Temple and Schur bounds for Fe₃ as a sulfide-bridged triangle

Sites 1, 2 are Fe²⁺ (s = 2); site 3 is Fe³⁺ (s = 5/2). H = Σ J Sᵢ·Sⱼ over 3 bonds (model values, cm⁻¹):
J = 300 on 2–3
J = 220 on 1–3
J = 120 on 1–2
Bound E(S), the lowest energy of total spin S, and find the ground state's spin.

Bounds are rounded outwards (lower ones down, upper ones up), and the squared elements w and the terms of Schur's sum are rounded up. Errors and differences come from the printed numbers.

With S(…) summing spins, H is H₀ = 120 S₁·S₂ + 220 S(1,2)·S₃ plus V = 80 S₂·S₃. If S(1,2) has spin a, H₀ has Kambe's levels ε = −50 a(a+1) + 110 S(S+1) − 1682.5. Also 80 S₂·S₃ ≥ −80×2×(5/2 + 1) = −560.

By Weyl, a sector's nth level is at least its nth ε − 560; ρ is this bound for n = 2. Its first Kambe state has ⟨H⟩ = η ≥ E, where each bond of V adds J × projection factors × the dot product of the groups it joins. V's squared elements w to other states follow from 6j symbols, and only nonzero ones are listed. Temple gives E ≥ η − Σw/(ρ − η) if η < ρ. The Schur complement gives E ≥ L if L < ρ and Σ w/(ε − 560 − L) ≤ η − L.

S = 3/2, 4 multiplets: a = 4 at ε = −2270, 3 at −1870, 2 at −1570, 1 at −1370.
  η = −2270 + 80×(1/2)×(−25/2) = −2770, and ρ = −2430.
  To a = 3 at −1870: w = 80²×135/112 < 7715
  Temple: E ≥ −2770 − 7715/340 ≥ −2792.7.
  Schur: L = −2791.4 works, as 7715/361.4 ≤ 21.35 ≤ 21.4.

S = 1/2, 2 multiplets: a = 3 at ε = −2200, 2 at −1900.
  η = −2200 + 80×(1/2)×(−10) = −2600, and ρ = −2460.
  To a = 2 at −1900: w = 80²×1 = 6400
  Temple: E ≥ −2600 − 6400/140 ≥ −2645.8.
  Schur: L = −2636.4 works, as 6400/176.4 ≤ 36.29 ≤ 36.4.

Diagonalization certifies −2784.0309 ≤ E(3/2) ≤ −2784.0308. Errors from that upper end, relative to η − E ≈ −2770 + 2784.0308 = 14.0308, with Schur and Ritz keeping the lowest Kambe states exactly:
  Weyl: ≥ −2830 (328%)
  Temple: ≥ −2792.7 (62%)
  1 state: ≥ −2791.4 (53%), ≤ −2770 (100%)
  2 states: ≥ −2784.33 (2.1%), ≤ −2783.45 (4.1%)
  3 states: ≥ −2784.0395 (0.062%), ≤ −2784.014 (0.12%)
Second-order perturbation theory, −2770 − 7715/400 ≈ −2789.3, is too low by 38% of η − E.

For other spins Weyl gives E(5/2) ≥ −2280 from a = 4, E(7/2) ≥ −1510 from a = 4, E(9/2) ≥ −520 from a = 4, and no less for the rest. So S = 3/2 is lowest, by between −2636.4 + 2784.0308 = 147.6308 and −2600 + 2784.0309 = 184.0309 cm⁻¹.